Local-energy lower bounds in the M = 0⁺ sector of charges −2, −1, +3 with masses 1, 6, 2 in a plane

Particles 1, 2 and 3 have charges −2, −1, +3 and masses 1, 6, 2, and move in a continuous plane, with 1/r potentials. With ħ = 1,
H = p₁²/2 + p₂²/12 + p₃²/4 − 6/r₁ − 3/r₂ + 2/r₁₂,
where r₁ and r₂ are measured from particle 3 and p₃ = −p₁ − p₂.
The M = 0⁺ sector has angular momentum 0 and even parity under reflection. Its continuum starts at E∞ = −48, the 1s energy of the pair (1, 3), whose reduced mass is 2/3. Bound the bottom E₁ of its spectrum from below without knowing any higher level, with gaps relative to the binding energy B = E∞ − E₁.

Bounds and the final range are rounded outwards (lower ends down, upper ends up). Gaps come from the printed numbers.

Barta's inequality. Take φ = exp(−S), which needn't be normalizable. Writing ψ = φf gives ⟨H⟩ = ∫ |φ|² Σᵢ|∇ᵢf|²/(2mᵢ) + ⟨Hφ/φ⟩, so E₁ is at least the infimum of the local energy Hφ/φ = V + Σᵢ(ΔᵢS − |∇ᵢS|²)/(2mᵢ). The poles of the potential V cancel if S's slope in each distance is exactly that pair's reduced mass times its attraction, divided by ½ (in a plane), here (2/3) × 6/0.5, 1.5 × 3/0.5 and −(6/7) × 2/0.5. That gives S₀ = 8r₁ + 9r₂ − (24/7)r₁₂ and, with θᵢ the angle at particle i,
Hφ/φ = −573/7 + (192/7) cos θ₁ + (36/7) cos θ₂ − 36 cos θ₃.
This is least on a straight line, since a stationary triangle would need all three cosines' coefficients to share a strict sign. With particle 1, 2 or 3 in the middle it is −981/7, −669/7 or −93/7, so E₁ ≥ −981/7. Dropping the repulsion and p₃² gives −180, which is worse. From above, 126 Hylleraas terms give E₁ ≤ −58.28, which sets the scale B ≈ 10.28.

Cubic corrections. Take S = S₀ + P/(ℓ² + r₁² + r₂²) with ℓ = 0.2, where the cubic P leaves those slopes unchanged wherever two particles meet. Hφ/φ is concave in P, so the best P solves a convex problem. Its terms were dropped one at a time, always the one least missed on a sample of triangles. The table admits them in the reverse order, and gives the best bound so far:
term added | E₁ ≥ | gap/B
r₁₂² | −981/7 | 8.0
r₂(r₁² − r₁₂²) | −109.3 | 5.0
r₁³ | −100.1 | 4.1
r₁(r₂² − r₁₂²) | −98.4 | 3.9
r₁₂³ | −98 | 3.9
[r₁r₂(r₁ + r₂ − r₁₂) + r₁₂(r₁² + r₂²)/2] | −96.7 | 3.7
r₂³ | −91.3 | 3.2
r₂² | −90.1 | 3.1
r₁² | −89.4 | 3.0
r₁₂(r₁² − r₂²) | −89.2 | 3.0
With all the terms, ℓ = 0.04 gives −101.8, ℓ = 0.09 gives −93.9 and ℓ = 0.5 gives −96.6.

Certificates. Clearing denominators turns Hφ/φ − E into a polynomial of degree 11, and its Bernstein coefficients are checked to be nonnegative on boxes of size and shape that cover all triangles, however large. With P's coefficients rounded, which can cost a little,
P = 0.57r₁₂² − 3.3r₂(r₁² − r₁₂²) proves E₁ ≥ −109.5;
P = 0.87r₁₂² − 2r₁³ − 1.5r₂(r₁² − r₁₂²) proves E₁ ≥ −100.4;
P = 0.23r₂² + 0.92r₁₂² − 4.1r₁³ − 4.4r₂³ − 3.1r₁₂³ − 3.9r₁(r₂² − r₁₂²) − 4.8r₂(r₁² − r₁₂²) + 4.8[r₁r₂(r₁ + r₂ − r₁₂) + r₁₂(r₁² + r₂²)/2] proves E₁ ≥ −90.2. On a few triangles, the local energy of S₀ compares as follows with that for the last P, whose three parts use the unrounded slopes:
r₁, r₂, r₁₂ | Hφ/φ for S₀ | S's three slopes | V | terms linear in S | quadratic term | Hφ/φ
0.07, 0.14, 0.07 | −140 | 7.23, 6.91, 0.0953 | −78.57 | 101.91 | −79.57 | −56.23
0.07, 0.14, 0.21 | −13 | 7.29, 7.39, 2.54 | −98 | 75 | −56 | −79
0.07, 0.35, 0.28 | −140 | 7.60, 3.67, 2.95 | −87.143 | 88.558 | −46.201 | −44.786
0.07, 0.35, 0.42 | −13 | 8.03, 3.95, 2.31 | −89.5 | 82.5 | −60.9 | −67.9
0.14, 0.07, 0.07 | −96 | 5.15, 8.85, −0.0414 | −57 | 71 | −69 | −55
0.14, 0.21, 0.28 | −50 | 5.68, 5.74, 3.01 | −50 | 17 | −51 | −84
0.21, 0.28, 0.35 | −61 | 4.97, 5.30, 2.91 | −33.6 | 8.9 | −43.6 | −68.3
0.35, 0.14, 0.28 | −81 | 2.71, 8.80, 2.24 | −31 | 28 | −47 | −50

What holds the cubic bound down at ℓ = 0.2. The dual optimum (uncertified) is a distribution over the triangles where Hφ/φ is least. Each row merges nearby triangles and shows the heaviest:
weight | r₁, r₂, r₁₂
37% | 0.118, 0.162, 0.247
25% | 0.0552, 0.0552, ≈ 0 (flat)
15% | infinitely large, as 1.00 : 1.00 : ≈ 0 (flat)
12% | 0.118, ≈ 0, 0.118 (flat)
7% | infinitely large, as ≈ 0 : 1.00 : 1.00 (flat)
4% | ≈ 0, 0.150, 0.150 (flat)
< 1% | all others

Higher degrees. Take S = S₀ + P/(ℓ² + r₁² + r₂²)ⁿ, with P of degree 2n + 1 and ℓ from a coarse scan:
n | coefficients | ℓ | E₁ ≥ | gap/B | seconds
1 | 10 | 0.2 | −89.2 | 3.0 | 0.7
2 | 40 | 0.2 | −63.38 | 0.50 | 3
3 | 98 | 0.1 | −59.42 | 0.11 | 20
So −59.42 ≤ E₁ ≤ −58.28. The binding energy lies between 10.28 and 11.42.